Temple's bound for an electron and 5 charges in a centred tetrahedron

Centre 1 (charge 1) is at the origin; centres 2–5 (charge −0.1) are 3 from the origin along (1,1,1), (1,−1,−1), (−1,1,−1) and (−1,−1,1). They are held fixed. An electron in ℝ³, at distances r₁, …, r₅ from them, has H = −½Δ − 1/r₁ + 0.1/r₂ + 0.1/r₃ + 0.1/r₄ + 0.1/r₅ in atomic units. We enclose its ground energy E from a trial function's mean ⟨H⟩ and variance σ².

Bounds are rounded outwards (lower ones down, upper ones up), and gaps come from the printed numbers. Each basis's ⟨H⟩ and Eckart's numerator are rounded up, and ρ and Eckart's denominator down.

The point group Td makes the sites within {2–5} equivalent. The distances, which the sums use unrounded, are
site | to 1 | to 2 | to 3 | to 4 | to 5 | others' charge/distance, summed | ⟨H⟩ in its 1s orbital
1 | 0 | 3 | 3 | 3 | 3 | −0.133 | −0.368
2 | 3 | 0 | 4.90 | 4.90 | 4.90 | 0.272 | –

The ground state has no node, so the group leaves it unchanged, and all trial functions below are invariant too. If ρ is at most the next level of that symmetry, then ⟨(H−E)(H−ρ)⟩ ≥ 0, so E ≥ ⟨H⟩ − σ²/(ρ − ⟨H⟩) once ⟨H⟩ < ρ. Birman–Schwinger with N Sturmian shells on each of the 5 sites and a bounded tail certifies these floors under the first three such levels:
N | lowest | second | third | time
2 | −0.435 | −0.0729 | −0.0556 | 10 ms
4 | −0.387 | −0.0634 | −0.0267 | 30 ms
6 | −0.377 | −0.0608 | −0.0252 | 20 ms
8 | −0.373 | −0.0596 | −0.0246 | 40 ms
12 | −0.370 | −0.0587 | −0.0240 | 0.1 s
19 | −0.3689 | −0.05811 | −0.02368 | 1.8 s
So take ρ = −0.0582.

As a first trial function u, add up
3e^(−0.08r₁²) + 10e^(−0.4r₁²) + 9e^(−2.5r₁²).
With T = −½Δ and V = T − H, normalized u has ⟨T⟩ = 0.396, ⟨V⟩ = 0.754, ‖Tu‖² = 0.648, 2⟨Tu,Vu⟩ = 1.637 and ⟨V²⟩ = 1.315. So ⟨H⟩ is in [−0.359, −0.358] and σ² = ‖Hu‖² − ⟨H⟩² ≈ 0.648 − 1.637 + 1.315 − 0.129, from unrounded integrals, is at most 0.198, which gives E ≥ −0.359 − 0.198/0.2998 ≥ −1.02.

Now give each site Gaussians with exponents 0.02×2.5ʲ, j = 0–31 for s, 1–10 for p, 1–6 for d and 2–4 for f, and keep their combinations of that symmetry; the interval integrals take 3.3 s. Temple uses the Ritz vector, and Lehmann's bound is Temple's maximized over the basis, which grows in j or in angular momentum, whichever gives the smaller σ². The split is the percentage of σ² within 0.12 of a site, from 0.12 to 1.2, and beyond 1.2 (uncertified).
basis | size | ⟨H⟩ | σ² ≤ | split | Temple | Lehmann | its gap/(−E)
s, j≤3 | 8 | −0.3165 | 0.237 | 37/54/9 | −1.235 | −0.398 | 22%
s, j≤6 | 14 | −0.3665 | 0.192 | 86/14/<1 | −0.990 | −0.394 | 7.5%
s, j≤10 | 22 | −0.3681 | 0.0392 | 99/1/<1 | −0.495 | −0.390 | 5.9%
s, j≤15 | 32 | −0.36820 | 0.00416 | 99/1/<1 | −0.3817 | −0.3768 | 2.3%
s, j≤20 | 42 | −0.36820 | 0.000460 | 91/5/4 | −0.3697 | −0.3696 | 0.38%
s, j≤25 | 52 | −0.368202 | 8.72×10⁻⁵ | 51/30/19 | −0.36849 | −0.36847 | 0.073%
s, j≤31 | 64 | −0.368202 | 4.74×10⁻⁵ | 10/54/36 | −0.36836 | −0.36834 | 0.037%
sp, j≤31 | 74 | −0.3682142 | 1.28×10⁻⁵ | 24/29/47 | −0.368256 | −0.368251 | 0.010%
spd, j≤31 | 80 | −0.3682158 | 6.27×10⁻⁶ | 45/17/38 | −0.368237 | −0.368234 | 0.0049%
spdf, j≤31 | 89 | −0.3682162 | 4.32×10⁻⁶ | 64/9/27 | −0.368231 | −0.368230 | 0.0037%
In the last row Temple's bound is 4.32×10⁻⁶/0.310 ≈ 1.4×10⁻⁵ under ⟨H⟩, and beats the Sturmian floor −0.3689.

Raising the top exponent from 191 to 18626 divides σ² by 9.4 and lifts Temple's bound by 0.11, while the unrounded ⟨H⟩ moves by 8×10⁻⁶. A missing cusp costs variance in proportion to (charge × ψ)² at the site. The best ψ has |ψ| = 0.56 at {1} and |ψ| = 0.026 at {2–5}, which, counting every site, predicts shares of 100% and <1%; within 0.12 of the sites, the row s, j≤15 has 100% and <1%. In the row s, j≤3, Lehmann's vector cuts Temple's error, measured from −0.3682162, 29-fold although only 8% of it is the wanted state; 92% is the last row's second Ritz state, at −0.0571.

Leaving out some of the 89 functions moves the two unrounded bounds as follows:
left out | ⟨H⟩ rises by | Lehmann falls by
j>10 | 7.8×10⁻⁶ | 0.017
exponents up to 0.05 | 1.2×10⁻⁵ | 7.8×10⁻⁶
p | 2.2×10⁻⁶ | 2.9×10⁻⁵
d | 3.8×10⁻⁷ | 5.9×10⁻⁶
f | 3.5×10⁻⁷ | 4.1×10⁻⁶
those on {1} | 0.069 | 0.033
those on {2–5} | 3.1×10⁻⁵ | 0.00042

With ρ = −0.0729 from N = 2, Temple's last gap would be 1.5×10⁻⁵ in place of 1.4×10⁻⁵. Lehmann's method with two levels under ρ = −0.0237 gives E ≥ −0.368229. Its floor for the second level of this symmetry is no better than the Sturmian one, which, with the second Ritz value, puts that level in [−0.05811, −0.05713], which is [0.31010, 0.31110] above E. By Eckart's inequality, at most (⟨H⟩ − E)/(ρ − E) ≤ 1.3×10⁻⁵/0.310 ≤ 4.2×10⁻⁵ of the last Ritz vector's squared norm lies outside the true state. Altogether −0.368229 ≤ E ≤ −0.3682162.